Completing the square for LiH₄⁶⁺ as a trigonal umbrella

Nucleus 1 (charge 3) is at (0,0,0); nuclei 2–4 (charge 1) are at height z = −0.4, 0.48 from the z axis, at azimuths 0°, 120° and 240°; nucleus 5 (charge 1) is at (0,0,0.8). They are held fixed. An electron in ℝ³, at distances r₁, …, r₅ from them, has H = −½Δ − 3/r₁ − 1/r₂ − 1/r₃ − 1/r₄ − 1/r₅ in atomic units. We bound its ground energy E from below by an inequality that holds point by point.

Bounds are rounded outwards (lower ones down, upper ones up). Gaps, and the percentages of them closed, come from the printed numbers.

For any real vector field F, ‖∇ψ + Fψ‖² ≥ 0 shows that E is at least the infimum of W = V + ½div F − ½|F|², V being H's potential. With unit vectors uᵢ pointing away from the nuclei, div uᵢ = 2/rᵢ. So F = 3u₁ + u₂ + u₃ + u₄ + u₅ cancels V exactly, but reaches |F| = 7 far away and proves only E ≥ −24.5.

The point group C₃v makes the sites within {2–4} equivalent. The distances are
site | to 1 | to 2 | to 3 | to 4 | to 5
1 | 0 | 0.625 | 0.625 | 0.625 | 0.8
2 | 0.625 | 0 | 0.831 | 0.831 | 1.29
5 | 0.8 | 1.29 | 1.29 | 1.29 | 0

Keep those cusps but let F = Σ fᵢuᵢ weaken with tᵢ = rᵢ/(rᵢ + 0.8). Then V + ½div F = Σ [(fᵢ − Zᵢ)/rᵢ + ½uᵢ·∇fᵢ], Zᵢ being the charges. Tuning the coefficients, and then searching among round ones nearby, gives
f₁ = 3 − 2.8t₁ + 3.5t₁² + 6.9t₁(t₂+t₃+t₄) + 2.2t₁t₅,
f₂ = 1 − 2.4t₂ − 5.3t₂² + 2.4t₂t₁ − 0.7t₂(t₃+t₄) + 1.1t₂t₅,
f₅ = 1 − 2.1t₅ − 5.7t₅² + 2.1t₅t₁ − 1.3t₅(t₂+t₃+t₄),
and the others by symmetry. Far away every t is 1, so Σ fᵢ = 26.6 + 3×(−4.6) + (−8.6) = 4.2 and W = −8.82. At some nearer points, in floating point, with W from the two rounded columns before it:
point | all tᵢ | all fᵢ | V + ½div F | ½F² | W
centroid | 0.09 0.42 0.42 0.42 0.52 | 3.67 −0.85 −0.85 −0.85 −2.42 | −7.089 | 3.539 | −10.628
midway 1–2 | 0.28 0.28 0.45 0.45 0.56 | 5.14 0.09 −0.83 −0.83 −2.52 | −6.954 | 3.009 | −9.963
midway 1–5 | 0.33 0.54 0.54 0.54 0.33 | 6.41 −1.61 −1.61 −1.61 −0.80 | −5.418 | 4.754 | −10.172
midway 2–3 | 0.37 0.34 0.34 0.47 0.60 | 5.88 −0.11 −0.11 −0.82 −2.80 | −6.440 | 4.006 | −10.446
midway 2–5 | 0.28 0.45 0.52 0.52 0.45 | 5.65 −0.94 −1.44 −1.44 −1.68 | −4.801 | 5.793 | −10.594
At a nucleus W stays finite, but can depend on the direction of approach: −10.57 ± 0.05 at 1, −8.76 ± 1.42 at 2 and −9.27 ± 0.60 at 5. The lowest value that a search finds is −10.712, at the distances 0.62, 0.53, 0.53, 0.53, 1.4 from the nuclei. Points prove nothing between them, so interval arithmetic covers space, up to symmetry, with about 700000 boxes, and proves W ≥ −10.72 in all of them and beyond. Hence E ≥ −10.72.

W is concave in the coefficients, so tuning them is a convex problem. The proved floors below come from unrounded coefficients, tuned with a penalty on their size and a margin far away to spare boxes; the last column is the optimum without those, on sample points and uncertified. If ten million boxes give no proof, the penalty is raised, and the table counts only the last try. Gaps are measured from the top of −10.3881 ≤ E ≤ −10.3798, which 16 Sturmian shells give in 1.6 s.
terms in fᵢ | coefficients | E ≥ | gap/(−E) | boxes | time | optimum
tᵢ | 3 | −14.1 | 36% | 2000 | 0.1 s | −14.0
up to tᵢ² | 6 | −12.1 | 17% | 20000 | 0.2 s | −12.0
up to tᵢ⁴ | 12 | −11.34 | 9.3% | 300000 | 0.7 s | −11.31
up to tᵢ², tᵢtⱼ | 13 | −10.56 | 1.7% | 3000000 | 7.8 s | −10.55
up to tᵢ³, tᵢtⱼ | 16 | −10.52 | 1.4% | 4000000 | 13 s | −10.51
up to tᵢ⁴, tᵢtⱼ, tᵢ²tⱼ, tᵢtⱼ² | 33 | −10.422 | 0.41% | 3000000 | 10 s | −10.398

From the optimum −12.0, two more powers of tᵢ close 43% of the gap, and the products tᵢtⱼ instead close 89%. Leaving out one product and its symmetric partners lowers the optimum −10.55 to −10.92 for t₁t₂ (0.625 apart), −10.73 for t₂t₃ (0.831 apart), −10.71 for t₁t₅ (0.8 apart) and −10.66 for t₂t₅ (1.29 apart).